Testing a local energy checked on a grid for a linear rotor in an axial field

(a) A linear rotor has H = L² + V with V = −2 cos θ − 2 cos²θ, in units of its rotational constant. E₀ is its lowest energy with L_z = 1. Writing ψ = f(θ) sin θ e^(iϕ) turns H into −∇² + V on f, where ∇²f = f″ + 3f′ cot θ, with weight sin³θ, and V gains the constant 2. With c = cos θ ∈ [−1, 1] and the constant 2 included, V = −2c² − 2c + 2. Let C be the least value of Hξ/ξ at c = −1, 0 and 1, where ξ > 0 stands for f and has −ξ′/ξ = (c/2 + 1/2) sin θ. Prove or refute the claim E₀ ≥ C.
(b) As in (a), with V = −10 cos θ − 2 cos²θ (which becomes −2c² − 10c + 2) and −ξ′/ξ = (2c + 1/2) sin θ.

Bounds are rounded outwards (lower ones down, upper ones up). Gaps and percentages come from the rounded numbers as printed.

(a) The local energy is −2c² − 2c + 2 + (5c²/2 + 2c − 1/2) − (−c⁴/4 − c³/2 + c/2 + 1/4) = c⁴/4 + c³/2 + c²/2 − c/2 + 5/4, with the values
  c = −1: 1/4 − 1/2 + 1/2 + 1/2 + 5/4 = 2
  c = 0: 5/4
  c = 1: 1/4 + 1/2 + 1/2 − 1/2 + 5/4 = 2
so C = 5/4 = 1.25. But at c = 1/2 it is 1/64 + 1/16 + 1/8 − 1/4 + 5/4 = 77/64, which is lower, so Barta's inequality with ξ does not give C.

For real W(θ), integrating ‖f′ + Wf‖² by parts gives H = A†A + U, with A = d/dθ + W and U = V + div W − W², where div W = W′ + 3W cot θ. As A†A ≥ 0, E₀ ≥ inf U, and a number lies under U if the difference can be written with no negative term. With W = (bc + a) sin θ, U = b²c⁴ + 2abc³ + (a² − b² + 5b − 2)c² + (−2ab + 4a − 2)c − a² − b + 2, and inf U is largest near a = 0.541 and b = 0.361. For W = (3c/8 + 11/20) sin θ,
  div W = 15c²/8 + 11c/5 − 3/8 and W² = −9c⁴/64 − 33c³/80 − 259c²/1600 + 33c/80 + 121/400
  U = 9c⁴/64 + 33c³/80 + 59c²/1600 − 17c/80 + 529/400
  U − 63/50 = (c − 2/5)²[(c + 1)(9c/64 + 123/320) + 79/53600] + (2601/53600)(c + 32/255)² ≥ 0
so E₀ ≥ 63/50 = 1.26. That exceeds C, so the claim is true here.

Upper bound. The mean energy of any trial state is at least E₀. Take f = 1 + c/2, so that f′ = −(1/2) sin θ. Averaging over the normalized measure, ⟨cⁿ⁺²⟩/⟨cⁿ⟩ = (n + 1)/(n + 5) and odd moments vanish, so ⟨c²⟩ = 1/5 and ⟨c⁴⟩ = 3/35. Then
  norm = ⟨c²/4 + c + 1⟩ = 1/20 + 1 = 21/20
  kinetic = ⟨−c²/4 + 1/4⟩ = −1/20 + 1/4 = 1/5
  potential = ⟨−c⁴/2 − 5c³/2 − 7c²/2 + 2⟩ = −3/70 − 7/10 + 2 = 44/35
and E₀ ≤ (1/5 + 44/35)/(21/20) = 68/49 < 1.388.

A more flexible state does better. Take f = 1 + 5c/8 + 3c²/8, so that f′ = (−3c/4 − 5/8) sin θ. With ⟨c⁶⟩ = 1/21 as well,
  norm = ⟨9c⁴/64 + 15c³/32 + 73c²/64 + 5c/4 + 1⟩ = 27/2240 + 73/320 + 1 = 1389/1120
  kinetic = ⟨−9c⁴/16 − 15c³/16 + 11c²/64 + 15c/16 + 25/64⟩ = −27/560 + 11/320 + 25/64 = 211/560
  potential = ⟨−9c⁶/32 − 39c⁵/32 − 47c⁴/16 − 123c³/32 − 71c²/32 + c/2 + 2⟩ = −3/224 − 141/560 − 71/160 + 2 = 723/560
and E₀ ≤ (211/560 + 723/560)/(1389/1120) = 1868/1389 < 1.345.

So 1.260 ≤ E₀ ≤ 1.345, a gap of 1.6% of the height above the bottom of the well (5.34). Numerically (uncertified) E₀ ≈ 1.3425. On the same scale the lower bound misses it by 1.5%, and the upper bounds 1.388 and 1.345 by 0.85% and 0.047%. C = 1.25 lies below the numerical E₀ by 1.7% of that scale.

(b) The local energy is −2c² − 10c + 2 + (10c² + 2c − 2) − (−4c⁴ − 2c³ + 15c²/4 + 2c + 1/4) = 4c⁴ + 2c³ + 17c²/4 − 10c − 1/4, with the values
  c = −1: 4 − 2 + 17/4 + 10 − 1/4 = 16
  c = 0: −1/4
  c = 1: 4 + 2 + 17/4 − 10 − 1/4 = 0
so C = −1/4 = −0.25. But at c = 1/2 it is 1/4 + 1/4 + 17/16 − 5 − 1/4 = −59/16, which is lower, so Barta's inequality with ξ does not give C.

Take f = 1 + 2c, so that f′ = −2 sin θ. Averaging over the normalized measure, ⟨cⁿ⁺²⟩/⟨cⁿ⟩ = (n + 1)/(n + 5) and odd moments vanish, so ⟨c²⟩ = 1/5 and ⟨c⁴⟩ = 3/35. Then
  norm = ⟨4c² + 4c + 1⟩ = 4/5 + 1 = 9/5
  kinetic = ⟨−4c² + 4⟩ = −4/5 + 4 = 16/5
  potential = ⟨−8c⁴ − 48c³ − 34c² − 2c + 2⟩ = −24/35 − 34/5 + 2 = −192/35
and E₀ ≤ (16/5 − 192/35)/(9/5) = −80/63 < −1.26. That is less than C, so the claim is false.

A valid lower bound. With W = (bc + a) sin θ, U = b²c⁴ + 2abc³ + (a² − b² + 5b − 2)c² + (−2ab + 4a − 10)c − a² − b + 2, and inf U is largest near a = 2.10 and b = −0.190. For W = (21/10 − 3c/16) sin θ,
  div W = −15c²/16 + 42c/5 + 3/16 and W² = −9c⁴/256 + 63c³/80 − 27999c²/6400 − 63c/80 + 441/100
  U = 9c⁴/256 − 63c³/80 + 9199c²/6400 − 13c/16 − 889/400
  U + 237/100 = (c − 2/5)²[(1 − c)(927/1280 − 9c/256) + 12151/761600] + (64009/761600)(c − 744/1265)² ≥ 0
so E₀ ≥ −237/100 = −2.37.

So −2.37 ≤ E₀ ≤ −1.26, a gap of 11% of the height above the bottom of the well (9.67). Numerically (uncertified) E₀ ≈ −2.334. On the same scale the lower bound misses it by 0.37%, and the upper by 11%. C = −0.25 lies above the numerical E₀ by 22% of that scale.